Confining the equilibrium size of ³Πu in two electrons on three charges 2/3 (line)

Two electrons move in the continuum around fixed point charges: X(1), X(2) and X(3) lie on a line in that order, with spacing R. In atomic units Ĥ = h₁ + h₂ + 1/r₁₂ + C/R, with h = −∇²/2 − (2/3)/r_X(1) − (2/3)/r_X(2) − (2/3)/r_X(3). Here C/R is the centres' exact repulsion, so C is 2·(4/9)/1 + (4/9)/2 ≈ 1.111. The point group is D∞h, of whose rotations about the z axis only multiples of 45° are used to sort the states. E(R) is the lowest level in ³Πu (transforming like x) or ³Φu. Where is its minimum, with the shape held fixed?

Bounds are rounded outwards (lower ones down, upper ones up), C is rounded down in the bound for small R, and each chord's constant term comes from its rounded slope. Gaps and the percentage come from the printed numbers, and the gaps are rounded up.

At each size, h is replaced by certified lower bounds on its levels, and 1/r₁₂ by the smaller (Q r₁₂ Q)⁻¹ on a set Q of orbital pairs. That is Bazley's lower bound on E, and it also gives a ρ below the next level. A normalized ψ of K correlated Gaussians gives the upper bound λ, with residual r = (Ĥ − λ)ψ. For a shift c that makes Ĥ + c positive, (Ĥ − E)(Ĥ − ρ)/(Ĥ + c) ≥ 0. This weighted form of Temple's inequality puts E within the gap μ(ρ + c)/(ρ − λ) of λ, for a certified μ ≥ ⟨r|(Ĥ + c)⁻¹|r⟩, rounded up far enough to cover the rounding of λ. An uncertified scan with a small basis locates the well and guides the choice of sizes. At R = 2.34, where ρ = −0.406 and c = 1.896:

K | λ | weighted gap
8 | −0.4278 | 0.00529·1.49/0.0218 ≤ 0.3616
16 | −0.4300 | 0.00103·1.49/0.0240 ≤ 0.0640
32 | −0.43045 | 0.000119·1.49/0.02445 ≤ 0.00726
64 | −0.43049 | 2.23×10⁻⁵·1.49/0.02449 ≤ 0.00136
128 | −0.430504 | 3.95×10⁻⁶·1.49/0.024504 ≤ 0.000241
256 | −0.4305058 | 1.09×10⁻⁶·1.49/0.0245058 ≤ 0.0000663

The well's lowest upper bound is U = −0.4305058, at R = 2.34. Other sizes, each with its own c, can do with fewer Gaussians where they lie well above that:

R | Bazley | ρ | K | λ | weighted gap | best lower bound L | seconds
1 | −0.2332 | −0.197 | 8 | −0.2294 | 0.00402·2.652/0.0324 ≤ 0.3291 | −0.2332 | 18
1.8 | −0.4185 | −0.387 | 32 | −0.41708 | 0.000122·1.706/0.03008 ≤ 0.00692 | −0.4185 | 18
2.17 | −0.4308 | −0.403 | 256 | −0.4295223 | 8.87×10⁻⁷·1.535/0.0265223 ≤ 0.0000514 | −0.4295737 | 110
2.28 | −0.4317 | −0.404 | 256 | −0.4303932 | 1.09×10⁻⁶·1.499/0.0263932 ≤ 0.0000620 | −0.4304552 | 100
2.34 | −0.4318 | −0.406 | 256 | −0.4305058 | 1.09×10⁻⁶·1.49/0.0245058 ≤ 0.0000663 | −0.4305721 | 110
2.4 | −0.4316 | −0.406 | 256 | −0.4304007 | 8.68×10⁻⁷·1.462/0.0244007 ≤ 0.0000521 | −0.4304528 | 120
2.53 | −0.4307 | −0.406 | 256 | −0.4295437 | 1.36×10⁻⁶·1.425/0.0235437 ≤ 0.0000824 | −0.4296261 | 110
3 | −0.4228 | −0.404 | 64 | −0.42177 | 2.24×10⁻⁵·1.336/0.01777 ≤ 0.00169 | −0.4228 | 24
4 | −0.3980 | −0.386 | 8 | −0.3946 | 0.00423·1.247/0.0086 ≤ 0.6134 | −0.3980 | 16
5 | −0.4071 | −0.408 | 32 | −0.373 | no bound | −0.4071 | 13
11 | −0.3358 | −0.336 | 32 | −0.313 | no bound | −0.3358 | 18

Scaling lengths by R turns R²Ĥ into a kinetic energy plus R times a fixed potential, so R²E is concave and lies above its chords. Between sizes a and b, R²(E − U) is therefore at least its own chord less |U|(R − a)(b − R). Give each size with L > U the reach w = R√((L − U)/|U|), rounded down. By Cauchy–Schwarz, E stays above U between two sizes whose reaches add up to more than the step between them:

R | L − U | w | w + next w, against the step
1 | 0.1973058 | 0.676 | 0.976 > 0.8
1.8 | 0.0120058 | 0.3 | 0.4 > 0.37
2.17 | 0.0009321 | 0.1 | 0.1247 > 0.11
2.28 | 0.0000506 | 0.0247 | —
2.34 | −0.0000663 | no reach | —
2.4 | 0.0000530 | 0.0266 | 0.1406 > 0.13
2.53 | 0.0008797 | 0.114 | 0.515 > 0.47
3 | 0.0077058 | 0.401 | 1.491 > 1
4 | 0.0325058 | 1.09 | 2.25 > 1
5 | 0.0234058 | 1.16 | 6.31 > 6
11 | 0.0947058 | 5.15 | —

For small R, uniting the centres and dropping the electrons' repulsion (1s 2s, charge 2) gives E ≥ −2.5 + 1.1111/R, which is at least −0.28 up to R = 0.5. Its reach there is 0.295, and 0.971 > 0.5 joins it to R = 1. Over R ≤ 11, then, E is lowest between R = 2.28 and 2.4 (±2.6%), which proves a local minimum. The chords there, rounded down to R²E ≥ 2.3208884 − 1.9993714R and 2.3912934 − 2.0294590R, keep E above −0.430599 and −0.430594, so that minimum is in [−0.430599, −0.4305058]. Reaching R = 11 from there costs at least 0.0947058. The minimum is at least 0.013845 above separated centres with one 1s electron on a charge 2/3 and one 1s electron on another charge 2/3 (−2/9 − 2/9 = −4/9). Bazley's bounds alone first exceed U at R = 1.8 and 3, going outwards.